Moment hierarchy for the spin-5/2 Heisenberg model on the bilayer triangular lattice, J = (1, 1)

Spins 5/2 sit on the infinite bilayer triangular lattice. Its 2D cell has two sites (A1, A2), and A1(1,0) is A1 shifted by (1,0) cells. Each cell's seven bonds form two symmetry classes:
class 1, J₁ = 1: A1–A1(1,0), A1–A1(0,1), A1–A1(1,−1), A2–A2(1,0), A2–A2(0,1), A2–A2(1,−1) (in a layer, making separate nets)
class 2, J₂ = 1: A1–A2 (rungs, making dimers)
H = Σ J Sᵢ·Sⱼ counts each bond once, with ħ = 1. Bound the ground-state energy per site, e.

Bounds and proved ranges are rounded outwards (lower ends down, upper ends up). Gaps and percentages come from the printed numbers.

Let c₁, c₂ be the means of ⟨S·S⟩ over each class. Then e = 3c₁ + 0.5 c₂. Adding angular momenta shows c₂ ≥ −35/4 on a bond and 3c₁ ≥ −51/4 on a triangle (A1, A1(1,0), A1(0,1)). Multiplying by 0.5 and 1 and summing gives e ≥ −17.1250.

Any state bounds e from above. These repeat a unit along the given cell vectors, perhaps with commuting or disjoint gates on top, so that interval arithmetic can evaluate them on the infinite lattice.
optimized unit | repeated by | e ≤
six unentangled spins | (1,1) (1,−2) | −12.5 + 10⁻⁶
six spins with 21 commuting gates exp(−iθSᶻSᶻ), one a bond, in local axes | (1,1) (1,−2) | −13.1400
one 6-site cluster | (1,1) (1,−2) | −12.8580
one 6-site cluster joined by two 2-site gates | (1,1) (1,−2) | −12.9321

The matrix ⟨P†Q⟩ over any list of operators is positive semidefinite in every state. A ground state averaged over symmetries keeps its energy, so entries can be equated under translations and 24 point operations, and many vanish or coincide by spin symmetries and time reversal. Optimizing over the remaining entries, or moments, is a semidefinite program, whose dual certificate is verified in interval arithmetic. The list is centred on A1, with 1 included, and reach is the sum of an operator's sites' distances from the centre, in bonds. For example, with A1, A1(1,0), A2 as sites 0 to 2, the matrix's real part, summed over components, includes
P \ Q | S₀ | S₁ | S₂ | iS₀×S₁ | iS₀×S₂
S₀ | 35/4 | c₁ | c₂ | −c₁ | −c₂
S₁ | c₁ | 35/4 | ⟨S₁·S₂⟩ | c₁ | 0
S₂ | c₂ | ⟨S₁·S₂⟩ | 35/4 | 0 | c₂
iS₀×S₁ | −c₁ | c₁ | 0 | 1225/16 − c₁ − ⟨(S₀·S₁)²⟩ | (35/4)⟨S₁·S₂⟩ − Re⟨(S₀·S₁)(S₀·S₂)⟩
iS₀×S₂ | −c₂ | 0 | c₂ | (35/4)⟨S₁·S₂⟩ − Re⟨(S₀·S₁)(S₀·S₂)⟩ | 1225/16 − c₂ − ⟨(S₀·S₂)²⟩

rung | operators added (how many) | moments | e ≥ | relative gap to −13.1400 | uncertified c₁, c₂ | seconds
1 | Sᵢ to reach 1 (8) | 5 | −17.5001 | 33% | −4.38, −8.75 | <0.1
2 | Sᵢ to reach 3 (56) | 27 | −17.5001 | 33% | −4.38, −8.75 | <0.1
3 | Sᵢ·Sⱼ on bonds to reach 6 (151) | 162 | −17.5001 | 33% | −4.38, −8.75 | 0.3
4 | Sᵢ×Sⱼ on bonds to reach 5 (121) | 364 | −13.7003 | 4.3% | −3.43, −6.85 | 1
5 | rank-2 SᵢSⱼ on bonds to reach 6 (151) | 413 | −13.7003 | 4.3% | −3.43, −6.85 | 2
6 | products of spins two steps apart to reach 2 (99) | 957 | −13.5718 | 3.3% | −3.39, −6.83 | 4
7 | three-spin products to reach 2 (84) | 1089 | −13.5005 | 2.7% | −3.36, −6.82 | 5
8 | Sᵢ·Sⱼ on bonds to reach 9 (403); Sᵢ×Sⱼ on bonds to reach 7 (241); rank-2 SᵢSⱼ on bonds to reach 10 (457); three-spin products to reach 3 (228) | 3414 | −13.4343 | 2.2% | −3.35, −6.79 | 77
Rank 2 is the symmetric traceless part of the tensor product, and pairs two steps apart get all three products. Three-spin products live on connected triples, as Sᵢ(Sⱼ·Sₖ) and Sᵢ·(Sⱼ×Sₖ). The levels of a triangle require 3c₁ ≥ −12.75, but rungs 1, 2 and 3 have −13.14, −13.14 and −13.14. Rung 4 has −10.29.

Starting from rung 7's −13.5005, each group of operators is either dropped or extended by one shell, and the extensions' gains were used to choose rung 8:
operators | e ≥ if dropped | next reach (how many) | moments | e ≥ if extended
Sᵢ | −13.6530 | 4 (98) | 1300 | −13.4895
Sᵢ·Sⱼ on bonds | −13.5561 | 7 (241) | 1252 | −13.4969
Sᵢ×Sⱼ on bonds | −13.6833 | 6 (151) | 1089 | −13.4967
rank-2 SᵢSⱼ on bonds | −13.5005 | 7 (241) | 1575 | −13.5005
products of spins two steps apart | −13.5561 | 3 (207) | 1384 | −13.4878
three-spin products | −13.5718 | 3 (228) | 1817 | −13.4578
Dropping Sᵢ×Sⱼ on bonds costs most, 0.1828 or 51% of that rung's gap. Of the extensions that were run, that of three-spin products gains most, 0.0427 or 12% of that rung's gap.

Rung 8 raises the −17.1250 worked out above to −13.4343, with a separate certificate that isn't printed. So −13.4343 ≤ e ≤ −13.1400, which is 0.6400 to 0.9343 below the unentangled state's −12.5. Minimizing and maximizing a mean under rung 7 and e ≤ −13.1400 bounds it too.
symmetry-averaged mean | rung 8, uncertified | best trial state | proved range
c₁ | −3.346 | −3.283 | −3.448 to −3.113
c₂ | −6.793 | −6.583 | −7.601 to −5.593
S·S on A1–A2(1,0) (2 steps) | 3.041 | not run | 2.609 to 3.192
S·S on A1–A1(1,1) (2 steps) | 5.818 | not run | 4.418 to 6.233
S·S on A1–A2(1,1) (3 steps) | −5.828 | not run | −6.479 to −4.310
S·S on A1–A2(2,0) (3 steps) | 2.792 | not run | 1.112 to 3.435
S·S on A1–A2(2,1) (4 steps) | 2.903 | not run | not run

At other values of J₂, rung 7 and a state with commuting gates, its repeating unit and angles chosen afresh for each row, give these bounds, beside the rung's uncertified means:
J₂ | e ≥ | e ≤ | relative gap | c₁ | c₂ | S·S on A1–A2(1,0)
0.25 | −11.0637 | −10.7572 | 2.8% | −3.44 | −6.04 | 2.93
0.5 | −11.8432 | −11.5303 | 2.7% | −3.41 | −6.40 | 3.01
0.75 | −12.6589 | −12.3256 | 2.7% | −3.39 | −6.64 | 3.05
1.25 | −14.3622 | −13.9705 | 2.8% | −3.34 | −6.96 | 3.07
1.5 | −15.2405 | −14.8146 | 2.9% | −3.31 | −7.08 | 3.07
2 | −17.0368 | −16.5363 | 3.0% | −3.25 | −7.28 | 3.05